The head of the 2 ← 0 band of ³⁴S²H⁺

For the ³Σ⁻ state of ³⁴S²H⁺, with electron spin ignored, let ρ = r/(1.363 Å) > 0 be the scaled bond length and z = 1 − 1/ρ. At rotational quantum number J, in cm⁻¹,

H_J = 4.772(−d²/dρ² + J(J + 1)/ρ²) + V, V = 178400z² − 70000z³ − 174000z⁴ − 151000z⁵ + 840000z⁶.

The constant B = 4.772 belongs to the reduced mass 1.9014 u. V was fitted to CCSD(T)/def2-TZVPP energies from 1.09 to 1.94 Å (rms error 10 cm⁻¹ about its unrounded minimum) and made to keep a single well outside that range; the rounded numbers define H_J.

Its eigenvalues are E(v, J), v = 0, 1, …. The R branch has lines R(J) = E(2, J + 1) − E(0, J). Find a J at which they stop rising and turn back, and prove it. All claims are about this model, not about experiment.

Bounds, including derived ones, are rounded outwards (lower ones down, upper ones up). Widths come from the rounded bounds, not all of which are printed.

An uncertified grid solution has rotational constants B₀ = 4.7198 and B₂ = 4.5089. With m = J + 1 the lines are then near 3524.50 + 9.2287m − 0.2109m², highest at J ≈ 20.9. The centrifugal term −4Dm³, with D = 4.772²/178400 = 0.000128, moves this to 19.4, and the grid's own lines peak at J = 19. A proof needs opposite signs for

R(19) − R(18) = E(2, 20) − E(2, 19) − E(0, 19) + E(0, 18),
R(20) − R(19) = E(2, 21) − E(2, 20) − E(0, 20) + E(0, 19).

Upper bounds alone decide neither. Sharp lower bounds up to v = 2 need a rough one on v = 3. Sturm's theorem gives V ≥ 131000(z + 0.002)² − 2 on z < 1. This Kratzer potential has the exact levels 131000·1.002²·(1 − g/n²) − 2, with g = 131000/4.772 = 27451.8022 and n = v + ½ + √(g + (J + ½)²). Hence E(3, 18) ≥ 6904 (n = 170.215483), E(3, 19) ≥ 7071 (n = 170.329410), E(3, 20) ≥ 7246 (n = 170.449250) and E(3, 21) ≥ 7429 (n = 170.574990).

At J = 20, the 3 functions ρ^(189 + k) exp(−183ρ), k = 0, 1, 2, have Ritz values θ = 2875.72, 4621.77, 6312.88, rounded up. The residuals (H − θᵢ)φᵢ of the Ritz vectors have the Gram matrix

G ≈ [755.3, −315.9, 256.8; −315.9, 3105, −1319; 256.8, −1319, 7096].

The distances to 7246 are d = 4370, 2624, 933.1. Lehmann's lower bounds are the eigenvalues of the matrix form of Temple's formula,

θᵢδᵢⱼ − Gᵢⱼ/√(dᵢdⱼ) ≈ [2875.55, 0.09, −0.13; 0.09, 4620.58, 0.84; −0.13, 0.84, 6305.27],

namely E(0, 20) ≥ 2875.54, E(1, 20) ≥ 4620.58 and E(2, 20) ≥ 6305.27.

The table's first two rows take their upper bounds from ρ^189 to ρ^191, times exp(−183ρ), and each later row adds one power at either end. Widths of enclosures are relative to 2B = 9.544, the spacing of lines near the band's origin. Bounds that are not printed are kept to 6 decimals. Lehmann's times leave out optimizing the Kratzer potential and the exponents.

lower bounds | width of E(0, 20) | width of E(2, 20) | R(19) − R(18) | R(20) − R(19) | time
Kratzer | 1280% | 5630% | [−660, 662] | [−658, 661] | 200 ms
Lehmann, 3 functions | 1.9% | 80% | [−8, 9] | [−9, 9] | 20 ms
Lehmann, 5 functions | 0.0010% | 71% | [−7, 8] | [−7, 7] | 20 ms
Lehmann, 7 functions | 0.00017% | 0.044% | [0.4220, 0.4293] | [−0.064, −0.051] | 30 ms
Lehmann, 9 functions | 1.0×10⁻⁵% | 0.028% | [0.4234, 0.4288] | [−0.0588, −0.0532] | 30 ms
Lehmann, 11 functions | 1.0×10⁻⁵% | 0.00015% | [0.426122, 0.426157] | [−0.055984, −0.055958] | 40 ms

Both signs are first decided with 7 functions. The last row gives

J | E(0, J) | E(2, J + 1) | R(J)
18 | [2514.950068, 2514.950069] | [6135.183755, 6135.183774] | [3620.233686, 3620.233706]
19 | [2690.833311, 2690.833312] | [6311.493140, 6311.493154] | [3620.659828, 3620.659843]
20 | [2875.581377, 2875.581378] | [6496.185237, 6496.185247] | [3620.603859, 3620.603870]

So the R branch of ³⁴S²H⁺ turns back at J = 19, about 96.2 cm⁻¹ above the band's origin. The rigid estimate 20.9 is 2 lines too late, and the corrected one, 19.4, names the right line.

Gaps and ratios use the printed bounds unless stated. Intermediate decimals and uncertified values are each rounded from full precision, but the formula for the lines and both estimates of J use the printed constants.